Weighted cluster bounds for the spinless t–V model on the square lattice at n = 1/2

Spinless fermions move on an infinite two-dimensional lattice. The bond vectors, in the lattice basis, are (1,0), (0,1). Each site has four bonds.

  H = Σ_bonds [−t T_ij + V q_i q_j],

with T_ij = c†_i c_j + h.c. and q_i = n_i − ½. Here t = 1 and V = 3. There are n = 1/2 fermions per site, and e is the ground-state energy per site. How well do clusters of 2 to 14 sites bound e from below?

Bounds are rounded outwards (lower ones down, upper ones up), and a tiny safety margin can shift even round values. Unless stated otherwise, gaps and percentages come from the printed numbers.

Single bonds. First write H as a sum of two-site operators h.
  2 per cell: h = −T_12 + 3 q_1 q_2. With N = 0 to 2 fermions the lowest levels are 0.75, −1.75 and 0.75.
The minima add, so e ≥ 2 × (−1.75) = −3.5000.

Upper bounds come from trial states. Uncorrelated sites, filled at random, have energy 0. A Hartree–Fock state in a doubled cell (densities that differ by up to 0.92 on equivalent sites) gives e ≤ −1.7067. Separate strips holding 9/10 of the bonds, in matrix-product states of bond dimension 50, give e ≤ −1.5636. A gap is the distance from a lower bound to −1.7067, relative to the energy 1.7067 gained over the uncorrelated sites.

Anderson's clusters. Averaging a ground state over the lattice's symmetries keeps its energy and gives equivalent terms equal means. So if a cluster operator h has the same total coefficient, for each type of term, as one cell of H, then e = ⟨h⟩, which is at least the lowest level λ of h over all sectors of particle number. Particle–hole symmetry makes a chemical potential unnecessary. A cluster's means refer to the lowest state of h, or to a mixture if there are several. The table gives the lower bound on e when each total is shared equally, and when the shares are optimized. Sites are named by position, so 10 is the site at (1,0).
row | sites | shape | bonds | largest sector | equal weights | optimized | gap | seconds
(a) | 00 01 10 | path | 2 | 3 | −2.3508 | −2.3508 | 38% | <0.1
(b) | 00 01 10 11 | 4-ring | 4 | 6 | −2.0001 | −2.0001 | 17% | <0.1
(c) | 00 01 02 11 | star | 3 | 6 | −2.0276 | −2.0276 | 19% | <0.1
(d) | 00 01 02 10 11 | 4-ring, one dangling site | 5 | 10 | −1.9829 | −1.9085 | 12% | <0.1
(e) | 01 10 11 12 21 | star | 4 | 10 | −1.8802 | −1.8802 | 10% | <0.1
(f) | 00 01 02 10 11 12 | two 4-rings | 7 | 20 | −1.9646 | −1.8556 | 8.7% | <0.1
(g) | 01 02 10 11 12 21 | 4-ring, two dangling sites | 6 | 20 | −1.9143 | −1.8229 | 6.8% | <0.1
(h) | 00 01 02 10 11 12 21 | two 4-rings, one dangling site | 8 | 35 | −1.9046 | −1.7900 | 4.9% | 0.1
(i) | 00 01 02 10 11 12 20 21 | three 4-rings | 10 | 70 | −1.8794 | −1.7697 | 3.7% | 0.2
(j) | 01 02 10 11 12 13 21 22 | two 4-rings, two dangling sites | 9 | 70 | −1.9255 | −1.7665 | 3.5% | 0.1
(k) | 00 01 02 10 11 12 20 21 22 | four 4-rings | 12 | 126 | −1.8432 | −1.7540 | 2.8% | <0.1
(l) | 01 02 03 10 11 12 13 21 22 | three 4-rings, one dangling site | 11 | 126 | −1.8668 | −1.7501 | 2.5% | 0.6
(m) | 01 02 03 10 11 12 13 21 22 23 | four 4-rings, one dangling site | 13 | 252 | −1.8323 | −1.7396 | 1.9% | 0.5
(n) | 01 02 10 11 12 13 20 21 22 31 | three 4-rings, two dangling sites | 12 | 252 | −1.8539 | −1.7387 | 1.9% | 0.5
(o) | 00 01 02 03 10 11 12 13 20 21 22 23 | six 4-rings | 17 | 924 | −1.8213 | −1.7354 | 1.7% | 1
(p) | 01 02 03 10 11 12 13 14 21 22 23 32 | four 4-rings, three dangling sites | 15 | 924 | −1.8123 | −1.7251 | 1.1% | 1
(q) | 01 02 03 10 11 12 13 20 21 22 23 30 31 32 | seven 4-rings | 20 | 3432 | −1.8084 | −1.7200 | 0.78% | 3
(r) | 01 02 03 10 11 12 13 14 20 21 22 23 31 32 | six 4-rings, one dangling site | 19 | 3432 | −1.8182 | −1.7194 | 0.74% | 24
With equal weights (f), (g), (h), (j), (n) and (r) each lose to some smaller cluster. Optimized, (h) with 7 sites beats every equal-weight row. At equal size, optimized (e) beats (d), (g) beats (f), (j) beats (i), (l) beats (k), (n) beats (m), (p) beats (o) and (r) beats (q) despite having fewer bonds.

Number the sites as listed, from 1. Row (d) has bonds 12 14 23 25 45. Its optimized weights round to
  h = −0.78(T_12 + T_25)/2 − 0.7(T_14 + T_45)/2 − 0.52 T_23 + 5.75(q_1 q_2 + q_2 q_5)/2 + 0.47(q_1 q_4 + q_4 q_5)/2 − 0.22 q_2 q_3.
With 0, 1, 2, … fermions the lowest levels are about 1.50, −1.56, −1.909, −1.909, −1.56, 1.50. The proved minimum gives e ≥ −1.9088. A separate certificate, not shown, has less rounded coefficients, and its own minimum over all particle numbers gives −1.9085.

Row (f) has bonds 12 14 23 25 36 45 56. Its optimized weights round to
  h = −0.82(T_12 + T_23 + T_45 + T_56)/4 − 0.6(T_14 + T_36)/2 − 0.58 T_25 + 5.92(q_1 q_2 + q_2 q_3 + q_4 q_5 + q_5 q_6)/4 − 1.71(q_1 q_4 + q_3 q_6)/2 + 1.79 q_2 q_5.
The levels are about 1.50, −1.49, −1.80, −1.856, −1.80, −1.49, 1.50. The proved minimum gives e ≥ −1.8564. A separate certificate with less rounded coefficients gives −1.8556.

Row (g) has bonds 12 14 25 34 45 46. Its optimized weights round to
  h = −0.39(T_12 + T_25)/2 − 0.61(T_14 + T_45)/2 − (T_34 + T_46)/2 − 0.13(q_1 q_2 + q_2 q_5)/2 + 5.81(q_1 q_4 + q_4 q_5)/2 + 0.32(q_3 q_4 + q_4 q_6)/2.
The levels are about 1.50, −1.819, −1.823, −1.76, −1.823, −1.819, 1.50. The proved minimum gives e ≥ −1.8229.

Row (l) has bonds 12 15 23 26 37 45 56 58 67 69 89. In its certificate, h is the sum over rows of the coefficient times the average of the operators.
operators | equal share | mean at equal shares (uncertified) | optimized coefficient, rounded
T_ij, total −2:
  T_12 | 1/11 | 0.42 | −0.14
  T_15 | 1/11 | 0.28 | −0.17
  T_23 | 1/11 | 0.31 | −0.05
  T_26 | 1/11 | 0.20 | −0.25
  T_37 | 1/11 | 0.51 | −0.06
  T_45 | 1/11 | 0.43 | −0.22
  T_56 | 1/11 | 0.16 | −0.32
  T_58 | 1/11 | 0.24 | −0.14
  T_67 | 1/11 | 0.28 | −0.29
  T_69 | 1/11 | 0.28 | −0.23
  T_89 | 1/11 | 0.54 | −0.13
q_i q_j, total 6:
  q_1 q_2 | 1/11 | −0.22 | −0.51
  q_1 q_5 | 1/11 | −0.19 | 0.59
  q_2 q_3 | 1/11 | −0.19 | 0.27
  q_2 q_6 | 1/11 | −0.19 | 1.42
  q_3 q_7 | 1/11 | −0.22 | −0.17
  q_4 q_5 | 1/11 | −0.22 | −0.03
  q_5 q_6 | 1/11 | −0.18 | 2.54
  q_5 q_8 | 1/11 | −0.18 | 0.87
  q_6 q_7 | 1/11 | −0.19 | 0.54
  q_6 q_9 | 1/11 | −0.19 | 1.08
  q_8 q_9 | 1/11 | −0.23 | −0.6
The levels are about 1.50, −1.47, −1.67, −1.728, −1.751, −1.751, −1.728, −1.67, −1.47, 1.50. The proved minimum gives e ≥ −1.7510. A separate certificate with less rounded coefficients gives −1.7501. Equal weights let ⟨T_89⟩ exceed ⟨T_56⟩ by 0.38, and the optimum brings both to about 0.26.

Reweighting (l) gains 0.1167, or 73% of its gap at equal weights. By the unrounded bounds of separate runs, reweighting only q_i q_j gives 62% of that gain and only T_ij gives 37%.

The gap 0.0434 of (l) splits among the terms of H by the difference of their uncertified means:
term | coefficient per site | mean in the bound | in the best trial state | part of the gap
T_ij | −2 | 0.2591 | 0.1936 | 0.131
q_i q_j | 6 | −0.2053 | −0.2199 | −0.088

Result: −1.7194 ≤ e ≤ −1.7067, a gap of 0.74%. The lower bound comes from row (r), by a separate certificate that is not shown.